A three-state model of the mean square charge of B in triplet BH₂⁻, bounded by hand

BH₂⁻ lies in the yz plane, with z pointing from B along the bisector of its two equal bonds. It has B–H = 1.23 Å and ∠HBH = 127°. Take the Coulomb Hamiltonian Ĥ of 6 electrons (2 more are frozen) in 6 orbitals: 2a₁² 1b₂² 3a₁¹ 1b₁¹ of Hartree–Fock (ROHF) in aug-cc-pVDZ, and the 2 virtual combinations closest to the STO-3G space. A is the mean square charge of B, (n − 3)², where n counts the electrons in its valence atomic orbitals. Atomic orbitals are the valence STO-3G functions, projected on the active orbitals and Löwdin-orthogonalized.

Keep only the ROHF determinant Φ and the normalized parts 2a₁ 1b₂ → 4a₁ 2b₂ of ĤΦ and 1b₂ → 2b₂ of AΦ. In that order, rounding defines a finite model. With rows separated by semicolons, the energy above Φ's, in 0.01 Eh, is
H = [0, 11, 0; 11, 189, 4; 0, 4, 91],
and A = 1.5677 + 0.01B, with
B = [0, 67, 118; 67, 43, 93; 118, 93, 76].
Enclose ⟨B⟩ in the lowest eigenvector ψ of H, whose eigenvalue is E₀. Bounds are rounded outwards.

The bounds on s² and 2sΔ, and the second proof's energy U, are rounded up before they are used, and one s² is then shown with a digit less. Widths and the percentage come from the printed numbers.

Without its first row and column, H has Gershgorin discs that start at 189 − 4 = 185 and 91 − 4 = 87. By interlacing, its second eigenvalue is at least β = 87. The discs of B give −185 ≤ B ≤ 287. A trial vector with mean energy U and variance σ² is within an angle of ψ whose sine s obeys s² ≤ σ²/(σ² + (β − U)²). If B has mean b and variance Δ² in it, splitting ψ along and across it gives b − 2sΔ − s²(b + 185) ≤ ⟨B⟩ ≤ b + 2sΔ + s²(287 − b).

Φ itself has U = b = 0, σ² = 11² = 121 and Δ² = 67² + 118² = 18413. So s² ≤ 121/(121 + 87²) ≈ 0.0158, 2sΔ ≤ 34.2, and ⟨B⟩ lies in [−38, 39].

First-order perturbation theory gives (1, −11/189, 0/91), and 20 times that rounds to v = (20, −1, 0). Then v·v = 401, Hv = (−11, 31, −4) and Bv = (−67, 1297, 2267), so U = −251/401 ≈ −0.62594, σ² = 1098/401 − U² ≈ 2.3464, b = −2637/401 ≈ −6.576 and Δ² = 6825987/401 − b² ≈ 16980. So s² ≤ 2.3464/(2.3464 + 87.626²) ≈ 0.000306, 2sΔ ≤ 4.56, and ⟨B⟩ lies in [−11.2, −1.9].

Correcting each entry but the first by its residual over H_ii − U gives (20, −1 − 30.4/189.6, 4/91.6), and 5 times that rounds to v = (100, −6, 0). Then v·v = 10036, Hv = (−66, −34, −24) and Bv = (−402, 6442, 11242), so U = −6396/10036 ≈ −0.637306, σ² = 6088/10036 − U² ≈ 0.20046, b = −78852/10036 ≈ −7.857 and Δ² = 168043532/10036 − b² ≈ 16680. So s² ≤ 0.20046/(0.20046 + 87.637²) ≈ 2.7×10⁻⁵, 2sΔ ≤ 1.32, and ⟨B⟩ lies in [−9.2, −6.5].

Correcting each entry but the first by its residual over H_ii − U gives (100, −6 + 37.8/189.6, 24/91.6), and 5 times that rounds to v = (500, −29, 1). Then v·v = 250842, Hv = (−319, 23, −25) and Bv = (−1825, 32346, 56379), so U = −160192/250842 ≈ −0.63861714, σ² = 102915/250842 − U² ≈ 0.0024463, b = −1794155/250842 ≈ −7.153 and Δ² = 4228185982/250842 − b² ≈ 16800. So s² ≤ 0.0024463/(0.0024463 + 87.639²) ≈ 3.19×10⁻⁷, 2sΔ ≤ 0.147, and ⟨B⟩ lies in [−7.30, −7.00].

A second proof needs no gap. If H + λB − L is positive, its mean in ψ gives λ⟨B⟩ ≥ L − E₀ ≥ L − U, with U = −0.63861 from the last v. Each L is just under the lowest eigenvalue of H + λB, found numerically, at the best of 12 round λ of each sign. For λ = 0.001 and L = −0.64585 that matrix is [0.64585, 11.067, 0.118; 11.067, 189.68885, 4.093; 0.118, 4.093, 91.72185]. Eliminating from the last row up, exactly but shown rounded, leaves [0.645698, 11.061734; 11.061734, 189.506204], and finally 0.645698 − 11.061734²/189.506204 ≈ 1×10⁻⁵. All pivots are positive, so ⟨B⟩ ≥ (−0.64585 + 0.63861)/0.001 = −7.24.

For λ = −0.001 and L = −0.63177 that matrix is [0.63177, 10.933, −0.118; 10.933, 189.58877, 3.907; −0.118, 3.907, 91.55577]. Eliminating from the last row up, exactly but shown rounded, leaves [0.631618, 10.938035; 10.938035, 189.422045], and finally 0.631618 − 10.938035²/189.422045 ≈ 9×10⁻⁶. All pivots are positive, so ⟨B⟩ ≤ (−0.63177 + 0.63861)/(−0.001) = −6.84.

The first proof's best interval is 1.3 times narrower than the second's. Together they put ⟨B⟩ in [−7.24, −7], and this model's ⟨A⟩ in [1.4953, 1.4977]. Diagonalization (uncertified) gives E₀ = −0.63864, a second eigenvalue of 90.8 against β = 87, and ⟨B⟩ = −7.040, of whose size the width is 3.4%. With all ³B₁ states of these orbitals, ⟨A⟩ would be 1.385; the bounds cover neither the truncation nor the rounding.